Which orbitals give the best lower bound from a few operators: 7 electrons in 6 orbitals of the vinoxy radical with its H4–C1–C2–O dihedral at 60°

The vinoxy radical (C₂H₃O, SMILES [CH2]C=O, with its heavy atoms numbered from the left), turned about its C1–C2 bond so that the dihedral H4–C1–C2–O is 60° (from 0°). Bond lengths in Å: C1–C2 1.41; C2–O 1.23. We keep 7 electrons in 6 atom-centred combinations of ROHF/def2-SVP orbitals of the doublet, and freeze the other 16. They are 1 = sp(C1→C2), 2 = sp(C2→C1), 3 = p(C2), 4 = p(O), 5 = p′(O), 6 = p(C1).

Let a_p and b_p remove an up and a down electron from orbital p, and E_pq = a_p†a_q + b_p†b_q. Then H = Σ h_pq E_pq + ½ Σ (pq|rs) (E_pq E_rs − δ_qr E_ps) is defined by these rounded integrals, with h_pq = h_qp and (pq|rs) = (qp|rs) = (rs|pq). Any others are set to zero. That can drop small repulsion integrals, apart from their mean field, which we add to h. With that and the rounding, this H is only a model of the active space. Energies are in millihartree.
h11 = −2673, h22 = −2999, h33 = −2766, h44 = −3231, h55 = −3231, h66 = −2293, h12 = −573, h14 = −1, h15 = 18, h16 = 45, h23 = 1, h24 = 2, h25 = −104, h26 = 40, h34 = −120, h35 = −2, h36 = −49, h46 = −4, h56 = 2
(11|11) = 822, (11|22) = 540, (11|33) = 399, (11|44) = 253, (11|55) = 257, (11|66) = 578, (22|22) = 851, (22|33) = 633, (22|44) = 350, (22|55) = 357, (22|66) = 387, (33|33) = 636, (33|44) = 374, (33|55) = 367, (33|66) = 315, (44|44) = 804, (44|55) = 712, (44|66) = 224, (55|55) = 777, (55|66) = 227, (66|66) = 549
(12|12) = 18, (13|13) = 3, (16|16) = 64, (23|23) = 68, (25|25) = 5, (26|26) = 5, (34|34) = 7, (35|35) = 2, (36|36) = 2, (45|45) = 39
(11|12) = 28, (11|16) = 4, (11|25) = −15, (11|26) = −4, (11|34) = −10, (11|46) = 5, (11|56) = 2, (22|12) = 26, (22|15) = −5, (22|25) = −24, (22|26) = −6, (22|34) = −17, (22|56) = −2, (33|15) = −4, (33|25) = −7, (33|26) = −3, (33|34) = −8, (33|36) = −7, (44|12) = −4, (44|15) = 9, (44|16) = −12, (44|25) = 2, (44|26) = −8, (44|34) = −13, (44|36) = −5, (44|46) = 4, (44|56) = 6, (55|12) = −4, (55|15) = 10, (55|16) = −13, (55|25) = 3, (55|26) = −9, (55|34) = −11, (55|36) = −4, (55|46) = 4, (55|56) = 6, (66|12) = 5, (66|15) = 2, (66|16) = 4, (66|25) = −7, (66|26) = −3, (66|34) = −6, (66|36) = −2, (66|46) = 4, (66|56) = 3
(12|25) = −3, (12|36) = 3, (13|16) = 3, (13|23) = 2, (13|26) = 2, (16|23) = 11, (16|25) = −3, (16|26) = 6, (16|34) = −2, (23|24) = −6, (23|26) = 5, (23|35) = −3, (23|36) = −2, (23|45) = 3, (25|34) = 4

E₀ is the lowest energy of this finite-basis H for 7 electrons with total spin 1/2. ⟨H⟩ is linear in the moments γ_pq = ⟨E_pq⟩ and Γ(pq|rs) = ⟨E_pq E_rs⟩ − δ_qr γ_ps, the spin-free one- and two-electron reduced density matrices (RDMs). As H is real, we can take the state to be real, with γ_pq = γ_qp and Γ(pq|rs) = Γ(rs|pq) = Γ(qp|sr). Minimizing ⟨H⟩ over all values of the moments that meet a chosen set of necessary conditions is a semidefinite program, and gives a lower bound (the variational 2-RDM method, or bootstrap).

Our operators are the excitations E_pq, the triplet excitations M_pq = √6 b_p†a_q, the singlet pairs S_pq = b_q a_p + b_p a_q, the triplet pairs T_pq = √6 a_q a_p, the hole pairs S† and T†, and c_p = √2 a_p and c†. The square roots only clear fractions. Averaging a state over all directions of its spin leaves γ and Γ unchanged, so we always do so, for trial states too. Then γ and Γ determine the averages of our operators' products. Normal ordering gives
⟨E_pq†E_rs⟩ = δ_pr γ_qs + Γ(qp|rs)
⟨M_pq†M_rs⟩ = 3δ_pr γ_qs − Γ(qp|rs) − 2Γ(qs|rp)

The N-representability conditions that we impose are:
- Sum rules, two for the number of electrons and one for the total spin: Σ γ_pp = 7, Σ_r Γ(pq|rr) = 6γ_pq and Σ Γ(pq|qp) = −12.
- Box bounds: 0 ≤ γ_pp ≤ 2, 0 ≤ Γ(pp|qq) ≤ 4, and any other γ is within ±1 and Γ within ±2.
- ⟨A†A⟩ ≥ 0 for each single operator A above.
- The square O†O has ⟨O†O⟩ ≥ 0 for every real combination O of the operators in a chosen basis, so that their moment matrix ⟨A†B⟩ is positive semidefinite. It has a block for each type of operator, and the constant 1 counts as type E. Complete blocks give the P (S, T), Q (S†, T†) and G (E, M) conditions.

This H is small enough to diagonalize, so we do that first. To make a trial state, we take the main kets of the exact lowest state, and optimize and round their amplitudes. This trial state, which we don't normalize, gives an upper bound. In its kets, pq creates the singlet pair a_p†b_q† + a_q†b_p†, pp creates a_p†b_p†, and a lone p creates a_p†.
ψ = 50|12 44 55 6⟩ + 49|12 34 55 6⟩ + 44|22 44 55 6⟩ + 42|11 34 55 6⟩ + 41|11 44 55 6⟩ + 40|22 34 55 6⟩ + 21|12 33 55 6⟩ + 19|11 33 55 6⟩ + 17|22 33 55 6⟩ − 13|11 33 55 4⟩ + 13|11 44 55 3⟩ + 12|12 44 55 3⟩ − 12|15 22 44 6⟩ + 11|11 25 44 6⟩ − 11|12 33 55 4⟩ − 8|15 22 34 6⟩ − 8|22 33 55 4⟩ + 8|22 44 55 3⟩ + 7|11 25 34 6⟩ − 7|22 55 66 4⟩ − 6|12 55 66 4⟩ − 4|11 55 66 4⟩ − 4|12 36 55 4⟩ + 4|12 44 66 5⟩ + 4|22 44 66 5⟩ + 3|11 25 44 3⟩ − 3|11 36 55 4⟩ + 3|11 44 66 5⟩ − 3|15 22 44 3⟩ + 3|16 34 55 2⟩ + 3|16 44 55 2⟩ − 3|22 36 55 4⟩ − 2|11 25 33 4⟩ + 2|11 25 33 6⟩ + 2|12 34 66 5⟩ − 2|12 55 66 3⟩ + 2|14 23 55 6⟩ + 2|15 22 33 4⟩ − 2|15 22 33 6⟩ + 2|22 34 66 5⟩ − 2|22 55 66 3⟩ + |11 34 66 5⟩
Its energy is U ≈ −13130.198, and its correlation energy, counted from the determinant of its most occupied natural orbitals, is 44. The orbitals hold 1.03, 1.01, 0.76, 1.27, 1.96 and 0.97 electrons. By the gap we mean U minus the lower bound, and by a gain or loss a rise or fall of the lower bound. We also solve with complete blocks beforehand, and use that bound and E₀ to judge our progress and decide when to stop.

We start with these operators in the basis:
Complete blocks: S, S†, T, T†
The bound is then −13257.1.

A complete block is the same condition in any orbitals, but a few operators are not, and nor are the box bounds. We add up to 12 operators in these orbitals, and then start again in localized orbitals that span the same space. To set that budget, we made a first run in each set of orbitals, not shown here. Each could go past 12 operators while its gap was still large, but had to stop once it had 24 or more. They added 12 and 16 respectively. We took the smallest number, but at least 12. At each step we look for single operators or small groups that would rule out the current minimizer, and shortlist them, mainly by cheap estimates that use ψ. We try each candidate by solving again, and keep the one that raises the bound most per operator. Those that we show or work through are picked afterwards: the winner, and a sample that favours large gains and violations. Choices are made before rounding, and ties or very near ties are broken arbitrarily. Gains, losses and computed bounds follow from the rounded gaps, so a very small gain or loss shows as zero. Moments, matrix entries, weights and other diagnostics are each rounded from unrounded values, so they can disagree in the last digits, or show as zero when small. Numbers are computed in floating point unless they are called proved. Proved bounds are rounded outwards, and the windows between them come from the printed numbers, as do percentages. By the minimizer we mean the optimal moments, taken near their analytic centre if they aren't unique.

The dual solution is a certificate: it writes ⟨H⟩ as the bound plus nonnegative terms, such as weighted squares. A term's slack is its value in ψ, so the slacks add up to the gap and show where the bound, or ψ, falls short. In a tight certificate, an operator's square can therefore have a large weight only if the operator nearly annihilates ψ. A certificate's split into squares isn't unique, so squares that we quote in different places can come from different splits. In tables, O combines the new operators, and perhaps some already in the basis, so that its square has a negative average at the minimizer.

Step 1. The gap is 126.9. We try 12 candidates, and show 6.
The off-diagonal moments that lower the minimizer's energy most, relative to ψ, are γ36 = 0.32 (0.20 in ψ; coefficient −98 in ⟨H⟩, counting every term with this moment), γ25 = 0.23 (0.18 in ψ; coefficient −208 in ⟨H⟩) and Γ(16|32) = −0.31 (−0.10 in ψ; coefficient 22 in ⟨H⟩).
add | O | ⟨O†O⟩ | in ψ | gain
E11, E12, E22, E66 | E66 − 0.9 E22 − 0.6 E12 + 0.4 E11 | −0.92 | 0.21 | 46.1
E12, E22, E66 | E66 − 0.8 E22 − 0.3 E12 | −0.55 | 0.14 | 28.0
E21, E33, E44, E51 | E51 − 0.3 E33 + 0.3 E44 + 0.2 E21 | −0.20 | 0.12 | 2.6
E21, E51 | E51 + 0.2 E21 | −0.087 | 0.0059 | 0.8
E22, E66 | E66 − 0.9 E22 | −0.42 | 0.39 | 11.7
M34, M44 | M34 + 0.8 M44 | −0.41 | 0.14 | 2.8
We keep E11, E12, E22 and E66. The operator E12 − E11 takes an electron from the antibonding combination of sp(C2→C1) and sp(C1→C2), φ2 − φ1 (where φ_p is orbital p), which holds only 0.05 electrons. So its square averages to only 0.064 in ψ, against 1.5 for E12 alone. The new certificate has E12 in the square of E12 − 0.98 E66 + 0.85 E22 − 0.78 E11, with weight 71.

Step 2. The gap is 80.8. We try 31 candidates, and show 6.
(a) The minimizer has Γ(33|44) = 0.91 (0.67 in ψ) and Γ(36|44) = 0.46 (0.27 in ψ; coefficient −10 in ⟨H⟩). For A = M34, B = M44 and C = M64,
⟨A†A⟩ = 3γ44 − 2Γ(33|44) − Γ(34|43) = 1.44
⟨A†B⟩ = −3Γ(34|44) = −1.79, ⟨B†B⟩ = 3γ44 − 3Γ(44|44) = 2.05
⟨A†C⟩ = −Γ(34|46) − 2Γ(36|44) = −0.52, ⟨B†C⟩ = −3Γ(44|46) = 0.29, ⟨C†C⟩ = 3γ44 − 2Γ(44|66) − Γ(46|64) = 1.79
So O = A + 0.8B + 0.2C has ⟨O†O⟩ = −0.16, against 0.11 in ψ.
Adding M34, M44 and M64 gains 0.7.
(b) The minimizer has Γ(11|33) = 1.20 (0.79 in ψ). For A = E11, B = E33 and C = E12,
⟨A†A⟩ = γ11 + Γ(11|11) = 1.37
⟨A†B⟩ = Γ(11|33) = 1.20, ⟨B†B⟩ = γ33 + Γ(33|33) = 1.03
⟨A†C⟩ = γ12 + Γ(11|12) = 1.35, ⟨B†C⟩ = Γ(12|33) = 0.78, ⟨C†C⟩ = γ22 + Γ(12|21) = 1.59
So O = A − 0.7B − 0.5C has ⟨O†O⟩ = −0.21, against 0.24 in ψ.
Adding E33 gains 11.8.
Gains from other candidates: E21 → 6.4; E43 → 8.3; E44 → 1.6; E51 → 0.9.
We keep E33, which counts the electrons in p(C2). The new certificate has E33 in the square of E12 − 0.94 E66 − 0.91 E11 + 0.27 E33 + …, with weight 76.

Step 3. The gap is 69.0. We try 31 candidates.
Slack in each block or other part of the certificate, leaving out any that rounds to zero: E 14, S 12, S† 18, T 8, T† 17.
Terms with most slack, taking at most one from each block: the square of E12 − 0.94 E66 − 0.91 E11 + 0.72 E22 + … with weight 76 has 14; the square of T45† + 0.37 T35† + 0.19 T12† − 0.18 T36† + … with weight 113 has 7; the square of S44† + 0.74 S34† + 0.74 S12† + 0.67 S33† + … with weight 36 has 6.
Off the diagonal, the energy is lowered most by γ36 = 0.33 (0.20 in ψ; coefficient −98 in ⟨H⟩), γ25 = 0.24 (0.18 in ψ; coefficient −208 in ⟨H⟩) and Γ(23|32) = −0.46 (−0.39 in ψ; coefficient 68 in ⟨H⟩).
As a check, we then solve for each operator not yet in block E, with these gains: the constant → 0.3; E13 → 0.1; E14 → 0.0; E15 → 2.6; E16 → 0.1; E21 → 10.7; E23 → 0.1; E24 → 0.1; E25 → 1.7; E26 → 0.0; E31 → 0.0; E32 → 0.1; E34 → 1.6; E35 → 0.1; E36 → 1.4; E41 → 0.0; E42 → 0.1; E43 → 0.9; E44 → 0.2; E45 → 0.1; E46 → 0.2; E51 → 0.3; E52 → 0.1; E53 → 0.0; E54 → 0.1; E55 → 0.1; E56 → 0.1; E61 → 0.2; E62 → 0.1; E63 → 0.3; E64 → 0.1; E65 → 0.9.
The best of these is also the best of our candidates. We keep E21, which moves an electron from sp(C1→C2) to sp(C2→C1). The operator E21 − E22 takes an electron from the antibonding combination of sp(C1→C2) and sp(C2→C1), φ1 − φ2, which holds only 0.05 electrons. So its square averages to only 0.073 in ψ, against 1.5 for E21 alone. The new certificate has E21 in the square of E22 + 0.9 E12 − 0.88 E11 − 0.53 E21 + …, with weight 99.

Step 4. The gap is 58.3. We try 31 candidates, and show 7.
(a) The minimizer has Γ(33|44) = 0.98 (0.67 in ψ) and Γ(44|55) = 1.97 (2.49 in ψ). For A = E43, B = E33, C = E44 and D = E55,
⟨A†A⟩ = γ33 + Γ(34|43) = 1.36
⟨A†B⟩ = Γ(33|34) = 0.28, ⟨B†B⟩ = γ33 + Γ(33|33) = 1.11
⟨A†C⟩ = γ34 + Γ(34|44) = 1.40, ⟨B†C⟩ = Γ(33|44) = 0.98, ⟨C†C⟩ = γ44 + Γ(44|44) = 1.86
⟨A†D⟩ = Γ(34|55) = 1.55, ⟨B†D⟩ = Γ(33|55) = 1.48, ⟨C†D⟩ = Γ(44|55) = 1.97, ⟨D†D⟩ = γ55 + Γ(55|55) = 3.13
So O = A + 0.9B − 0.7C − 0.5D has ⟨O†O⟩ = −0.24, against 0.19 in ψ.
Adding E43, E44 and E55 gains 24.0, and separately they gain 0.0, 0.0 and 0.6.
(b) The minimizer has Γ(33|44) = 0.98 (0.67 in ψ). For A = M34, B = M44 and C = M64,
⟨A†A⟩ = 3γ44 − 2Γ(33|44) − Γ(34|43) = 1.38
⟨A†B⟩ = −3Γ(34|44) = −1.82, ⟨B†B⟩ = 3γ44 − 3Γ(44|44) = 2.03
⟨A†C⟩ = −Γ(34|46) − 2Γ(36|44) = −0.50, ⟨B†C⟩ = −3Γ(44|46) = 0.23, ⟨C†C⟩ = 3γ44 − 2Γ(44|66) − Γ(46|64) = 1.79
So O = A + 0.8B + 0.2C has ⟨O†O⟩ = −0.29, against 0.11 in ψ.
Adding M34, M44 and M64 gains 2.0.
Gains from other candidates: the constant → 5.3; E43 and E44 → 7.7; E44, E51 and E52 → 6.5; E55 → 0.6; M34 and M44 → 1.2.
We keep E43, E44 and E55. To see why E11 and E55 go together, note that E11|12 34 55 6⟩ = 0.5 E55|12 34 55 6⟩. So this ket of ψ is annihilated by E11 − 0.5 E55. Its square averages to 0.46 in ψ, against 1.5 for E11 alone. The new certificate has E55 in the square of E43 − 0.98 E44 + 0.96 E11 − 0.89 E55 + …, with weight 54.

Steps 5 to 7, showing only what we keep:
step | gap | add | O | ⟨O†O⟩ | in ψ | gain
5 | 34.3 | E34 | E44 − 0.6 E11 − 0.6 E22 + 0.3 E34 − 0.3 E43 | −0.025 | 0.025 | 6.0
6 | 28.31 | E52 | E52 − 0.5 E44 + 0.4 E66 + 0.3 E43 − 0.2 E12 | −0.060 | 0.025 | 2.62
7 | 25.69 | E36 | E66 − 0.7 E44 + 0.6 E43 + 0.4 E36 − 0.4 E55 | −0.025 | 0.042 | 2.00

With 12 operators added, the bound is −13153.89 and the gap is 23.69.

The sum-of-squares certificate for the conditions that we chose, rounded to rational numbers and verified in exact arithmetic, proves E₀ ≥ −13153.90. These are some of its main squares:
weight | operator | slack
158 | E11 + 0.64 E21 − 0.64 E12 − 0.55 E22 + … | 1.8
107 | E44 − 0.92 E22 − 0.73 E43 − 0.56 E33 + … | 1.8
78 | S12† + 0.64 S11† + 0.61 S22† + 0.11 S66† + … | 1.4
The operator E11 − E12 takes an electron from the antibonding combination of sp(C1→C2) and sp(C2→C1), φ1 − φ2, which holds only 0.05 electrons. So its square averages to only 0.064 in ψ, against 1.5 for E11 alone.

With the trial state, we have proved −13153.90 ≤ E₀ ≤ −13130.19, a window of 23.71, or 54% of ψ's correlation energy. Our earlier diagonalization gave E₀ ≈ −13132.83, so the lower bound is off by 21.07 and the upper by 2.64.

Now take localized orbitals. In terms of the first set of orbitals χ, they are:
1 = σ(C1–C2) ≈ 0.71χ1 + 0.71χ2
2 = π(C2–O) ≈ 0.58χ3 + 0.81χ4 + 0.07χ6
3 = p(O) ≈ −0.09χ1 + 0.09χ2 + 0.99χ5
4 = p(C1) ≈ 0.11χ3 − 0.17χ4 + 0.98χ6
5 = π*(C2–O) ≈ 0.81χ3 − 0.56χ4 − 0.19χ6
6 = σ*(C1–C2) ≈ 0.70χ1 − 0.70χ2 + 0.13χ5
The integrals are rounded afresh, so E₀ may change a little:
h11 = −3408, h22 = −3186, h33 = −3236, h44 = −2330, h55 = −2773, h66 = −2256, h12 = 1, h13 = −84, h14 = 52, h16 = 153, h23 = −1, h24 = 66, h25 = 168, h34 = −40, h35 = 12, h36 = −43, h45 = −142, h46 = 5, h56 = 1
(11|11) = 759, (11|22) = 359, (11|33) = 306, (11|44) = 482, (11|55) = 458, (11|66) = 668, (22|22) = 573, (22|33) = 578, (22|44) = 263, (22|55) = 513, (22|66) = 369, (33|33) = 755, (33|44) = 245, (33|55) = 480, (33|66) = 324, (44|44) = 523, (44|55) = 310, (44|66) = 469, (55|55) = 550, (55|66) = 464, (66|66) = 646
(12|12) = 12, (13|13) = 4, (14|14) = 41, (15|15) = 25, (16|16) = 147, (23|23) = 26, (24|24) = 13, (25|25) = 148, (26|26) = 9, (34|34) = 4, (35|35) = 13, (36|36) = 16, (45|45) = 21, (46|46) = 27, (56|56) = 28
(11|13) = −17, (11|14) = −3, (11|16) = −8, (11|24) = 31, (11|25) = 94, (11|34) = −10, (11|36) = −36, (11|45) = −11, (22|13) = 13, (22|14) = −11, (22|16) = −66, (22|24) = −41, (22|25) = −86, (22|34) = 18, (22|35) = −3, (22|36) = 30, (22|45) = 50, (33|13) = 16, (33|14) = −14, (33|16) = −47, (33|24) = −54, (33|25) = −153, (33|34) = 30, (33|35) = −6, (33|36) = 63, (33|45) = 53, (44|13) = −15, (44|16) = 87, (44|24) = 28, (44|25) = 30, (44|34) = −11, (44|35) = 3, (44|36) = −24, (44|45) = −49, (44|46) = 4, (55|13) = 8, (55|14) = −4, (55|16) = −91, (55|24) = −15, (55|25) = 14, (55|34) = 9, (55|36) = 8, (55|45) = 39, (66|13) = −12, (66|16) = −11, (66|24) = 25, (66|25) = 86, (66|34) = −7, (66|36) = −33, (66|45) = −13, (66|46) = 3
(12|14) = 11, (12|15) = 15, (12|26) = −8, (12|56) = −16, (13|14) = −4, (13|16) = −14, (13|24) = −3, (13|45) = 5, (14|15) = 5, (14|25) = 5, (14|34) = −4, (14|46) = 27, (14|56) = −14, (15|26) = −13, (15|46) = −6, (15|56) = −23, (16|24) = 7, (16|25) = −34, (16|34) = −5, (16|36) = −7, (16|45) = −34, (23|34) = −5, (23|35) = −17, (23|56) = −5, (24|25) = 35, (24|34) = −5, (24|36) = −10, (24|45) = −10, (25|34) = −12, (25|35) = 3, (25|36) = −35, (25|45) = −14, (26|35) = −3, (26|46) = 3, (26|56) = 13, (34|35) = 3, (34|36) = 5, (34|45) = 5, (34|46) = −3, (36|45) = 9, (46|56) = −3

As before, we first diagonalize H, solve with complete blocks, and make a trial state:
ψ = 200|11 22 33 4⟩ − 33|11 33 55 4⟩ − 13|22 33 66 4⟩ + 10|11 33 44 5⟩ − 9|11 33 45 2⟩ − 6|14 22 33 6⟩ − 5|11 33 44 2⟩ − 4|11 33 55 2⟩ + 4|16 22 33 5⟩ + 3|11 25 36 4⟩ − 3|12 33 56 4⟩ − 3|16 22 33 4⟩ + 2|11 22 44 3⟩ + 2|11 22 45 3⟩ − 2|11 25 44 3⟩ − 2|11 36 55 4⟩ − 2|22 33 55 4⟩ + 2|33 55 66 4⟩ − |11 22 36 5⟩ − |11 36 44 2⟩ − |13 22 66 4⟩ + |14 33 55 6⟩ + |16 25 33 4⟩
Its energy is U ≈ −13137.049, and its correlation energy, counted from its first ket, is 44. The orbitals hold 1.99, 1.94, 2.00, 1.00, 0.06 and 0.01 electrons.

With the same starting basis, the bound is −13255.8.

Step 1. The gap is 118.8. We try 12 candidates, and show 9.
Slack by part: single operators 2, S 18, S† 34, T 23, T† 42.
(a) The minimizer has Γ(25|36) = 0.37 (0.06 in ψ; coefficient −70 in ⟨H⟩) and Γ(36|63) = −0.10 (−0.01 in ψ; coefficient 16 in ⟨H⟩). For A = E36, B = E52 and C = E33,
⟨A†A⟩ = γ66 + Γ(36|63) = 0
⟨A†B⟩ = Γ(25|36) = 0.37, ⟨B†B⟩ = γ22 + Γ(25|52) = 1.79
⟨A†C⟩ = γ36 + Γ(33|36) = −0.22, ⟨B†C⟩ = Γ(25|33) = 0.31, ⟨C†C⟩ = γ33 + Γ(33|33) = 3.40
So O = A − 0.2B + 0.1C has ⟨O†O⟩ = −0.10, against 0.10 in ψ.
Adding E33, E36 and E52 gains 1.1.
(b) The minimizer has Γ(16|44) = −0.40 (0.00 in ψ; coefficient 174 in ⟨H⟩). For A = E16, B = E44, C = E33 and D = E61,
⟨A†A⟩ = γ66 + Γ(16|61) = 0.10
⟨A†B⟩ = Γ(16|44) = −0.40, ⟨B†B⟩ = γ44 + Γ(44|44) = 1.37
⟨A†C⟩ = Γ(16|33) = 0.16, ⟨B†C⟩ = Γ(33|44) = 1.93, ⟨C†C⟩ = γ33 + Γ(33|33) = 3.40
⟨A†D⟩ = Γ(16|16) = −0.33, ⟨B†D⟩ = Γ(16|44) = −0.40, ⟨C†D⟩ = Γ(16|33) = 0.16, ⟨D†D⟩ = γ11 + Γ(16|61) = 1.90
So O = A + 0.8B − 0.5C + 0.3D has ⟨O†O⟩ = −0.78, against 0.15 in ψ.
Adding E16, E33, E44 and E61 gains 28.5.
Gains from other candidates: E11, E16, E25 and E33 → 1.7; E16, E33 and E44 → 20.2; E25, E36 and E52 → 1.7; M25, M45, M54 and M55 → 1.8; M25, M45 and M55 → 1.6; M45, M54 and M55 → 1.4; M45 and M55 → 1.2.
We keep E16, E33, E44 and E61. Note that E44|11 22 33 4⟩ = 0.5 E33|11 22 33 4⟩. So this ket of ψ is annihilated by E44 − 0.5 E33. Its square averages to 0.005 in ψ, against 1.0 for E44 alone. The new certificate has E33 in the square of E16 + 0.4 E44 − 0.21 E33 + 0.17 E61, with weight 123, and its cross terms with E33 supply −59 of the coefficient −94 of Γ(16|33) in ⟨H⟩.

Step 2. The gap is 90.3. We try 30 candidates, and show 10.
Terms with most slack: the square of T14† + 0.61 T12† − 0.55 T23† + 0.3 T15† + … with weight 50 has 14; the square of S22† + 0.48 S44† + 0.45 S11† + 0.38 S55† + … with weight 54 has 10.
Off the diagonal, the energy is lowered most by Γ(25|33) = 0.29 (0.07 in ψ; coefficient −306 in ⟨H⟩), γ45 = 0.23 (0.01 in ψ; coefficient −284 in ⟨H⟩) and Γ(16|55) = 0.21 (0.00 in ψ; coefficient −182 in ⟨H⟩).
add | O | ⟨O†O⟩ | in ψ | gain
1 | E16 + 0.6 E44 + 0.2 E61 − 0.7 | −0.15 | 0.050 | 14.1
E25 | E16 + 0.7 E25 + 0.5 E44 − 0.3 E33 | −0.035 | 0.032 | 1.0
E35 | E16 + 0.4 E44 − 0.3 E35 − 0.2 E33 + 0.2 E61 | −0.011 | 0.040 | 0.2
E45 | E16 − E45 + 0.4 E44 + 0.4 E61 | −0.23 | 0.38 | 14.8
E45, E55 | E16 − 0.9 E45 − 0.8 E55 + 0.5 E44 + 0.4 E61 | −0.83 | 0.50 | 29.8
E52 | E16 − 0.2 E52 + 0.14 E44 + 0.1 E61 | −0.028 | 0.082 | 2.9
E55 | E16 − 0.6 E55 + 0.2 E44 + 0.2 E61 | −0.19 | 0.10 | 17.2
E56 | E56 + 0.9 E16 + 0.4 E44 − 0.2 E33 + 0.15 E61 | −0.025 | 0.033 | 0.2
M25, M45, M55 | M45 − 0.9 M55 + 0.3 M25 | −0.63 | 0.16 | 3.9
M45, M55 | M45 − 0.9 M55 | −0.53 | 0.16 | 3.0
We keep E55, which counts the electrons in π*(C2–O).

Step 3. The gap is 73.1. We try 30 candidates, and show 9.
(a) The minimizer has Γ(44|45) = 0.19 (0.01 in ψ; coefficient −98 in ⟨H⟩) and γ45 = 0.16 (0.01 in ψ; coefficient −284 in ⟨H⟩). For A = E45, B = E44, C = E55 and D = E33,
⟨A†A⟩ = γ55 + Γ(45|54) = 0.18
⟨A†B⟩ = γ45 + Γ(44|45) = 0.353, ⟨B†B⟩ = γ44 + Γ(44|44) = 1.44
⟨A†C⟩ = Γ(45|55) = −0.07, ⟨B†C⟩ = Γ(44|55) = 0.26, ⟨C†C⟩ = γ55 + Γ(55|55) = 0.36
⟨A†D⟩ = Γ(33|45) = 0.21, ⟨B†D⟩ = Γ(33|44) = 2.03, ⟨C†D⟩ = Γ(33|55) = 0.14, ⟨D†D⟩ = γ33 + Γ(33|33) = 3.45
So O = A − 0.9B + 0.6C + 0.5D has ⟨O†O⟩ = −0.19, against 0.094 in ψ.
Adding E45 gains 12.6.
(b) The minimizer has Γ(45|55) = −0.07 (0.01 in ψ; coefficient 78 in ⟨H⟩) and Γ(44|55) = 0.26 (0.06 in ψ). For A = M45 and B = M55,
⟨A†A⟩ = 3γ55 − 2Γ(44|55) − Γ(45|54) = 0
⟨A†B⟩ = −3Γ(45|55) = 0.21, ⟨B†B⟩ = 3γ55 − 3Γ(55|55) = 0
So O = A − B has ⟨O†O⟩ = −0.42, against 0.17 in ψ.
Adding M45 and M55 gains 2.2.
(c) The minimizer has Γ(25|36) = 0.33 (0.06 in ψ; coefficient −70 in ⟨H⟩), Γ(36|63) = −0.071 (−0.01 in ψ; coefficient 16 in ⟨H⟩), γ22 = 1.86, γ66 = 0.071 and Γ(25|52) = −0.03. For O = E36 − 0.2 E52,
⟨O†O⟩ = [γ66 + Γ(36|63)] + 0.04[γ22 + Γ(25|52)] − 0.4Γ(25|36) = 0.000 + 0.073 − 0.132 = −0.059, against 0.057 in ψ.
Adding E36 and E52 gains 9.8, and separately they gain 2.8 and 3.7.
Gains from other candidates: E13 → 0.5; E22 → 3.4; E24 → 2.0; E25, E36 and E52 → 12.8; E32 → 0.3; M25, M45 and M55 → 2.6.
We keep E45, which moves an electron from π*(C2–O) to p(C1). Since E45 takes an electron from the nearly empty π*(C2–O), it nearly annihilates ψ, and its square averages to only 0.037 there. The new certificate has E45 in the square of E16 + 0.87 E44 − 0.79 E45 − 0.48 E55 + …, with weight 54, and its cross terms with E45 supply −74 of the coefficient −98 of Γ(44|45) in ⟨H⟩.

Steps 4 to 7, showing only what we keep:
step | gap | add | O | ⟨O†O⟩ | in ψ | gain
4 | 60.5 | E25, E36, E52 | E36 + 0.9 E16 − 0.9 E25 − 0.5 E52 | −0.50 | 0.19 | 15.5
5 | 45.0 | 1 | E16 + 0.4 E44 + 0.28 E33 + 0.1 E61 − 0.9 | −0.036 | 0.010 | 6.4
6 | 38.6 | E54 | E16 − 0.2 E54 + 0.1 E61 | −0.047 | 0.029 | 6.3
7 | 32.3 | E22 | E55 − 0.9 E44 + 0.7 E45 + 0.6 E22 + 0.5 E33 − 1.4 | −0.040 | 0.033 | 3.8

With 12 operators added, the bound is −13165.52 and the gap is 28.47.

The sum-of-squares certificate for the conditions that we chose, rounded to rational numbers and verified in exact arithmetic, proves E₀ ≥ −13165.52. These are some of its main squares:
weight | operator | slack
379 | E16 − 0.16 E55 + 0.15 E44 + 0.41 + … | 1.7
139 | E25 − 0.77 E33 − 0.52 E22 + 2.59 + … | 1.8
48 | S66 + 0.13 S55 + 0.13 S25 + 0.11 S44 + … | 0.6
Since E16 puts an electron into the nearly full σ(C1–C2), it nearly annihilates ψ, and its square averages to only 0.011 there.

With the trial state, we have proved −13165.52 ≤ E₀ ≤ −13137.04, a window of 28.48, or 65% of ψ's correlation energy. Our earlier diagonalization gave E₀ ≈ −13138.30, so the lower bound is off by 27.22 and the upper by 1.26.

Each set of orbitals has its own trial state, and complete blocks would leave them gaps of 10.79 and 9.28. So to compare them, we give how far each gap is above that:
operators added, at most | atom-centred orbitals | localized orbitals
0 | 116.1 | 109.5
2 | 116.1 | 109.5
5 | 58.2 | 63.8
7 | 47.5 | 51.2
10 | 17.52 | 29.3
12 | 12.90 | 19.19